Is there a complete gap above band 5 of a hexagonal lattice with plane group p31m?

An atom in the infinite continuum has H = −∇² + V with

V = 4 [cos 2x + cos 2y + cos(2x − 2y)] − 1.5 [sin(3x − 2y) + sin(3x − y) − sin(2x − 3y) − sin(2x + y) − sin(x − 3y) − sin(x + 2y)].

The coordinates are the phases bᵢ·r of the cell's reciprocal basis, so ∇² = ∂x² + ∂x∂y + ∂y², with energies in units of ħ²b₁²/2m. Reciprocal vectors G = (h, j) have integer entries, and |G|² = h² + hj + j². Bound Δ = min E₆(k) − max E₅(k), over the whole Brillouin zone of the primitive cell.

Bounds are rounded outwards (lower ones down, upper ones up), and squared distances are rounded up. Percentages and bounds on Δ come from the printed numbers, unless marked “before rounding” or “by slope”.

Term by term V ≥ −(4×3 + 1.5×6) = −21, and subdividing the cell proves V ≥ v = −10.3. Treated as separate oscillators (uncertified), the wells give Δ ≈ 3.4.

well at (in units of π) | per primitive cell | V | curvatures κ | quanta √(2κ) | lowest level
(0.47, 0.47) | 3 | −10.3 | 13.5, 46.9 | 5.20, 9.69 | −2.9
(2/3, 4/3) | 2 | −6.0 | 12.0, 12.0 | 4.90, 4.90 | −1.1

Symmetry and time reversal leave 1/12 of the zone, a triangle with corners Γ = (0, 0), M = (1/2, 0) and K = (1/3, 1/3), where |k|² ≤ 1/3. Plane waves up to a cutoff give upper bounds. On the rest H(k) ≥ d(G) = (|G| − |k|max)² − 10.3. If every d exceeds −1.1, subtracting Σ V|G⟩⟨G|V/(d + 1.1) over them (Schur) gives a lower matrix, whose levels below −1.1 are lower bounds at every k. Where a coarse search puts the edges, the two matrices give:

G² up to | waves | least d | E₅ at Γ | E₆ at Γ
3 | 13 | (√4 − 0.577)² − 10.3 ≈ −8.3 | ≤ −0.196, no lower bound | ≤ −0.196, no lower bound
4 | 19 | (√7 − 0.577)² − 10.3 ≈ −6.0 | ≤ −0.999, no lower bound | ≤ −0.500, no lower bound
13 | 55 | (√16 − 0.577)² − 10.3 ≈ 1.4 | [−2.322, −1.937] | [−2.263, −1.377]
27 | 97 | (√28 − 0.577)² − 10.3 ≈ 11.9 | [−1.980, −1.962] | [−1.510, −1.473]
49 | 187 | (√52 − 0.577)² − 10.3 ≈ 33.7 | [−1.96945, −1.96933] | [−1.49042, −1.49010]
81 | 301 | (√84 − 0.577)² − 10.3 ≈ 63.5 | [−1.969412, −1.969411] | [−1.490315, −1.490313]

With 301 waves, the symmetry points and corners show that Δ ≤ −1.49 + 1.97 = 0.48:

k | levels for V = 0 | lower bands, roughly | E₅ | E₆
Γ | 0, 1 (×6) | −3.93, −3.86, −3.86, −2.18 | [−1.970, −1.969] | [−1.491, −1.490]
M | 1/4 (×2), 3/4 (×2), 7/4 (×4) | −3.92, −3.88, −3.87, −2.17 | [−2.091, −2.090] | [−1.359, −1.358]
K | 1/3 (×3), 4/3 (×3) | −3.92, −3.87, −3.87, −2.14 | [−2.137, −2.136] | [−1.250, −1.249]

In between, use that H(k) − |k|² is affine in k. Cut the domain into six cells and freeze the five lowest states of each centre. Their top Ritz value is at least E₅ and convex in k, so the corners prove E₅ ≤ −1.960:

corners | top Ritz value there
Γ, (1/8, 0), (1/24, 1/24) | −1.960, −1.979, −1.974
(1/24, 1/24), (1/8, 0), (1/12, 1/12) | −1.972, −1.984, −1.990
(1/12, 1/12), (1/4, 0), (1/6, 1/6) | −1.982, −2.016, −2.034
(1/8, 0), (1/4, 0), (1/12, 1/12) | −1.983, −2.018, −1.985
(1/6, 1/6), M, K | −2.016, −2.049, −2.104
(1/4, 0), M, (1/6, 1/6) | −2.018, −2.061, −2.020

For E₆, cut the domain afresh, and in each cell add to the lower matrix a large multiple of the projector on the centre's five lowest states. That has rank five, so the least eigenvalue μ is still at most E₆. For any point c, μ − |k − c|² is concave in k, so its least value at the corners bounds the whole cell. With rounded entries this gives E₆ ≥ −1.499:

corners | μ there | c | squared distance to c | least difference
Γ, (1/8, 0), (1/24, 1/24) | −1.499, −1.476, −1.485 | Γ | 0, 0.016, 0.006 | −1.499
(1/24, 1/24), (1/8, 0), (1/12, 1/12) | −1.487, −1.475, −1.467 | (1/24, 1/24) | 0, 0.006, 0.006 | −1.487
(1/12, 1/12), (1/4, 0), (1/6, 1/6) | −1.473, −1.437, −1.405 | (1/12, 1/12) | 0, 0.021, 0.021 | −1.473
(1/8, 0), (1/4, 0), (1/12, 1/12) | −1.475, −1.432, −1.473 | (0.11, 0.03) | 0.001, 0.017, 0.003 | −1.476
(1/6, 1/6), M, K | −1.417, −1.398, −1.273 | (0.3, 0.1) | 0.014, 0.030, 0.064 | −1.431
(1/4, 0), M, (1/6, 1/6) | −1.434, −1.375, −1.420 | (0.24, 0.03) | 0.001, 0.061, 0.015 | −1.436

Conversely, E₅ ≥ −1.9694116 at Γ and E₆ ≤ −1.4903135 there too, so Δ ≤ 0.4790981. The slack is the distance to that, as a share of its size. Now bisect the worst cell repeatedly, each half keeping its parent's bound if that is better. Here the corner values and distances aren't rounded. For comparison, the last column uses only that √(E + 10.3) has slope at most 1 in k, with at least as many cells.

cells | max E₅ ≤ | min E₆ ≥ | Δ ≥ | slack | time | Δ ≥, by slope
1 + 1 | −1.796 | −1.630 | 0.166 | 65% | 0.2 s | −3.375
6 + 6 | −1.960 | −1.499 | 0.461 | 3.8% | 1.9 s | −1.186
24 + 24 | −1.9694110 | −1.4903149 | 0.4790961 | 0.00042% | 8.4 s | −0.261

So 0.4790961 ≤ Δ ≤ 0.4790981, and the gap is complete. Before rounding, the cutoff's uncertainty in the two levels behind the upper bound makes up 96% of this interval. Discarding the cells whose bounds rule them out puts the maximum within 0.0012 of Γ and the minimum within 0.0023 of Γ, up to symmetry. The oscillator estimate is about 7.1 times the gap.

The same proof at other depths gives:

V scaled by | max E₅ | min E₆ | Δ
0.25 | [0.866, 0.867] | [0.928, 0.929] | [0.061, 0.063]
0.5 | [−0.013, −0.012] | [0.302, 0.303] | [0.314, 0.316]
0.75 | [−0.988, −0.987] | [−0.525, −0.524] | [0.462, 0.464]
1 | [−1.9694116, −1.9694110] | [−1.4903149, −1.4903135] | [0.4790961, 0.4790981]